Proving Temple's hypothesis for ¹Σ⁺, ³Σ⁺ and ³Π in Li₂He⁶⁺ (line, R = 1 bohr)

Two electrons move in the continuum around fixed nuclei: Li(1), Li(2) and He lie on a line in that order, with spacing R, where R = 1. In atomic units Ĥ = h₁ + h₂ + 1/r₁₂, with h = −∇²/2 − 3/r_Li(1) − 3/r_Li(2) − 2/r_He. Energies omit the nuclear repulsion, 6/1 + 9/1 + 6/2 = 18. The point group is C∞v, of whose rotations about the z axis only multiples of 45° are used to sort the states. In each of the sectors ¹Σ⁺ (totally symmetric), ³Σ⁺ and ³Π (transforming like x), the levels are E₀ ≤ E₁ ≤ …, with each multiplet counted once. How much repulsion must a bound on E₁ keep for Temple's inequality to bound E₀?

Bounds are rounded outwards (lower ones and ρ down, upper ones up). Gaps and widths come from the printed numbers, and the gaps are rounded up.

For a normalized ψ of K symmetrized correlated Gaussians, λ = ⟨Ĥ⟩ is an upper bound and r = (Ĥ − λ)ψ is the residual. If λ < ρ ≤ E₁, then (Ĥ − E₀)(Ĥ − ρ) ≥ 0, which gives Temple's E₀ ≥ λ − ‖r‖²/(ρ − λ). Even with half its kinetic energy, h is certified to stay above −15. So with T the electrons' kinetic energy and any s > 0, Ĥ + c ≥ (T + s)/2 for c = 30 + s/2. Dividing the product by Ĥ + c discounts the residual's short wavelengths, and gives the weighted bound E₀ ≥ λ − μ(ρ + c)/(ρ − λ) for a certified μ ≥ 2⟨r|(T + s)⁻¹|r⟩. Both norms are rounded up far enough to cover the rounding of λ.

The states of h below −1.45 are counted by the eigenvalues above 1 of its Birman–Schwinger kernel. Expanding that in 1950 Sturmians, with a bound on the rest, shows that eigenvalue number 32 is at most 0.969, so there are only 31: 11×σ + 6×π + 3×δ + φ. Gaussian orbitals |i⟩ approximate those, and 3×π + 4×σ + δ more, marked °, allow for correlation. Bounds on their residuals prove h ≥ Σ eᵢ|i⟩⟨i| − 1.45(1 − P), where P projects on all 43. These are the main ones used below, with their radius about the centre of charge, their mean inverse distance from each kind of centre (which shows where they sit) and their e:

orbital | √⟨r²⟩ | ⟨1/r_Li(1)⟩ | ⟨1/r_Li(2)⟩ | ⟨1/r_He⟩ | e
1σ | 0.643 | 1.52 | 2.62 | 0.89 | −9.784
2σ | 0.946 | 2.50 | 1.53 | 0.83 | −7.874
3σ | 1.23 | 0.77 | 1.29 | 2.12 | −5.700
1π | 1.14 | 0.90 | 1.11 | 0.72 | −4.784
4σ | 1.5 | 0.83 | 0.87 | 0.63 | −3.785
2π | 1.6 | 0.79 | 0.76 | 0.74 | −3.394
5σ | 1.9 | 0.91 | 0.76 | 0.53 | −3.249
6σ | 2.3 | 0.52 | 0.69 | 0.74 | −2.609
3π | 2.3 | 0.53 | 0.63 | 0.49 | −2.562
4π | 2.3 | 0.55 | 0.53 | 0.56 | −2.137
5π | 3.0 | 0.45 | 0.44 | 0.42 | −1.900
9σ | 3.4 | 0.49 | 0.44 | 0.34 | −1.831
10σ | 3.9 | 0.34 | 0.41 | 0.42 | −1.557
8π° | 2.0 | 1.00 | 0.93 | 0.77 | −0.818
13σ° | 2.0 | 1.08 | 1.43 | 0.76 | −0.661
15σ° | 1.6 | 1.71 | 2.01 | 1.00 | −0.067

Without repulsion a configuration has its bare energy, the sum of its e. A state with an electron outside P is only known to lie above −9.784 − 1.45 = −11.234, a ceiling on every bound from these orbitals. Bazley's projection restores part of the repulsion: by Cauchy–Schwarz, 1/r₁₂ is at least the operator that is (Q r₁₂ Q)⁻¹ on a set Q of configurations and 0 elsewhere, so that replacement lowers every level. A bound is set either by an eigenvalue of the matrix inside Q or by something left outside. Q starts from the lowest two configurations. Each later step adds the lowest one outside if that holds the bound down, and otherwise the one that gains most at that step. The first few give a certificate: with their bare energies D on a diagonal and a rounded matrix M ≥ Q r₁₂ Q, completing squares in D + M⁻¹ − x leaves as many negative ones as there are eigenvalues below x. That is done with the exact M⁻¹ and shown rounded, without terms under 0.0005, and rounding M and x can leave it a little below the table's row for the same configurations. The conclusions use each table's last row, and not these short certificates. Each table also shows how far below λ the two bounds on E₀ fall with that ρ, rounded up.

¹Σ⁺ has 15·16/2 (σ⊗σ) + 9·10/2 (π⊗π) + 4·5/2 (δ⊗δ) + 1·2/2 (φ⊗φ) = 176 configurations. With K = 256 (47 s), λ = −18.026410, ‖r‖² = 0.611, s = 5, c = 32.5 and μ = 1.34×10⁻⁵.

added to Q | its bare energy | ρ set by | ρ | ρ − λ | Temple gap | weighted gap
nothing |  | 1σ 2σ | −17.658 | 0.368410 | 1.66 | 0.000540
(1σ)² | −9.784 − 9.784 = −19.568 | 1σ 2σ | −17.658 | 0.368410 | 1.66 | 0.000540
1σ 2σ | −9.784 − 7.874 = −17.658 | Q's matrix | −16.371 | 1.655410 | 0.370 | 0.000131
1σ 5σ | −9.784 − 3.249 = −13.033 | Q's matrix | −16.339 | 1.687410 | 0.363 | 0.000129
2σ 4σ | −7.874 − 3.785 = −11.659 | Q's matrix | −16.324 | 1.702410 | 0.359 | 0.000128
1σ 13σ° | −9.784 − 0.661 = −10.445 | Q's matrix | −16.308 | 1.718410 | 0.356 | 0.000127
1σ 9σ | −9.784 − 1.831 = −11.615 | Q's matrix | −16.287 | 1.739410 | 0.352 | 0.000125
all 176 |  | Q's matrix | −16.164 | 1.862410 | 0.329 | 0.000118

Dropping the repulsion already gives ρ > λ. For the first three, with x = −16.342:

rows of M | rows of M⁻¹, to four decimals | diagonal of D + M⁻¹ − x
0.809  −0.094  0.039 | 1.2535  0.1453  −0.0103 | −1.9725
−0.094  0.796  −0.208 | 0.1453  1.3121  0.1480 | −0.0039
0.039  −0.208  1.806 | −0.0103  0.1480  0.5710 | 3.8800

The quadratic form is about 3.880(v₃ − 0.003v₁ + 0.038v₂)² − 1.973(v₁ − 0.074v₂)² + 0.0012v₂². Outside Q nothing is below (2σ)² at −15.748, so E₁ ≥ −16.342, against the table's −16.339.

³Σ⁺ has 15·14/2 (σ⊗σ) + 9·8/2 (π⊗π) + 4·3/2 (δ⊗δ) = 147 configurations. With K = 256 (50 s), λ = −16.729999, ‖r‖² = 0.624, s = 5, c = 32.5 and μ = 1.20×10⁻⁵.

added to Q | its bare energy | ρ set by | ρ | ρ − λ | Temple gap | weighted gap
nothing |  | 1σ 3σ | −15.484 | 1.245999 | 0.501 | 0.000164
1σ 2σ | −9.784 − 7.874 = −17.658 | 1σ 3σ | −15.484 | 1.245999 | 0.501 | 0.000164
1σ 3σ | −9.784 − 5.700 = −15.484 | Q's matrix | −14.745 | 1.984999 | 0.315 | 0.000108
1σ 6σ | −9.784 − 2.609 = −12.393 | Q's matrix | −14.731 | 1.998999 | 0.313 | 0.000107
2σ 3σ | −7.874 − 5.700 = −13.574 | Q's matrix | −14.718 | 2.011999 | 0.311 | 0.000107
1σ 15σ° | −9.784 − 0.067 = −9.851 | Q's matrix | −14.712 | 2.017999 | 0.310 | 0.000106
1σ 10σ | −9.784 − 1.557 = −11.341 | Q's matrix | −14.707 | 2.022999 | 0.309 | 0.000106
all 147 |  | Q's matrix | −14.670 | 2.059999 | 0.303 | 0.000104

Dropping the repulsion already gives ρ > λ. For the first three, with x = −14.732:

rows of M | rows of M⁻¹, to four decimals | diagonal of D + M⁻¹ − x
1.218  −0.094  −0.025 | 0.8260  0.0600  0.0158 | −2.1000
−0.094  1.363  −0.260 | 0.0600  0.7543  0.0862 | 0.0023
−0.025  −0.260  2.293 | 0.0158  0.0862  0.4461 | 2.7851

The quadratic form is about 2.785(v₃ + 0.006v₁ + 0.031v₂)² − 2.100(v₁ − 0.028v₂)² + 0.0013v₂². Outside Q nothing is below 2σ 3σ at −13.574, so E₁ ≥ −14.732, against the table's −14.731.

³Π has 15·9 (σ⊗π) + 9·4 (π⊗δ) + 4·1 (δ⊗φ) = 175 configurations. With K = 256 (64 s), λ = −13.67448, ‖r‖² = 0.422, s = 5, c = 32.5 and μ = 6.93×10⁻⁵. This ψ also reaches ³Φ, which Bazley's bound puts above −11.234.

added to Q | its bare energy | ρ set by | ρ | ρ − λ | Temple gap | weighted gap
nothing |  | 1σ 2π | −13.178 | 0.49648 | 0.850 | 0.00270
1σ 1π | −9.784 − 4.784 = −14.568 | 1σ 2π | −13.178 | 0.49648 | 0.850 | 0.00270
1σ 2π | −9.784 − 3.394 = −13.178 | 2σ 1π | −12.658 | 1.01648 | 0.416 | 0.00136
2σ 1π | −7.874 − 4.784 = −12.658 | Q's matrix | −12.551 | 1.12348 | 0.376 | 0.00124
1σ 5π | −9.784 − 1.900 = −11.684 | Q's matrix | −12.536 | 1.13848 | 0.371 | 0.00122
1σ 8π° | −9.784 − 0.818 = −10.602 | Q's matrix | −12.520 | 1.15448 | 0.366 | 0.00120
2σ 4π | −7.874 − 2.137 = −10.011 | Q's matrix | −12.516 | 1.15848 | 0.365 | 0.00120
all 175 |  | Q's matrix | −12.496 | 1.17848 | 0.359 | 0.00118

Dropping the repulsion already gives ρ > λ. For the first three, with x = −12.552:

rows of M | rows of M⁻¹, to four decimals | diagonal of D + M⁻¹ − x
1.275  −0.025  0.051 | 0.7856  0.0100  −0.0283 | −1.2304
−0.025  1.593  −0.131 | 0.0100  0.6329  0.0602 | 0.0069
0.051  −0.131  1.369 | −0.0283  0.0602  0.7373 | 0.6313

The quadratic form is about −1.230(v₁ − 0.008v₂ + 0.023v₃)² + 0.632(v₃ + 0.095v₂)² + 0.0012v₂². Outside Q nothing is below 1σ 3π at −12.346, so E₁ ≥ −12.552, against the table's −12.551.

Below, E₀ is enclosed by λ and the smallest gap. Separate Ritz calculations bound E₁ from above. The width of E₀'s enclosure is given relative to the ionization energy (the ion's ground energy, from a separate trial function, less this level's upper bound: −9.775 + 18.026 = 8.251 for ¹Σ⁺, −9.775 + 16.729 = 6.954 for ³Σ⁺, −9.775 + 13.674 = 3.899 for ³Π).

sector | leading configurations of E₀ → E₁ (uncertified) | E₀ | width | E₁ | E₁ − E₀
¹Σ⁺ | (1σ)² (96%) → 1σ 2σ (94%) | [−18.026528, −18.026410] | 0.0014% | [−16.164, −16.041] | [1.862, 1.986]
³Σ⁺ | 1σ 2σ (over 99%) → 1σ 3σ (99%) | [−16.730103, −16.729999] | 0.0015% | [−14.67, −14.635] | [2.059, 2.096]
³Π | 1σ 1π (98%) → 1σ 2π (97%) | [−13.67566, −13.67448] | 0.030% | [−12.496, −12.469] | [1.178, 1.207]

The second Ritz value of ψ's Gaussians, −14.630 in ³Σ⁺ and −12.447 in ³Π, is above E₁ and would be a false ρ. The lowest triplet is ³Σ⁺, as the same methods give ³Π ≥ −13.67566, ³Δ ≥ −12.010 and at least −11.234 in every other sector.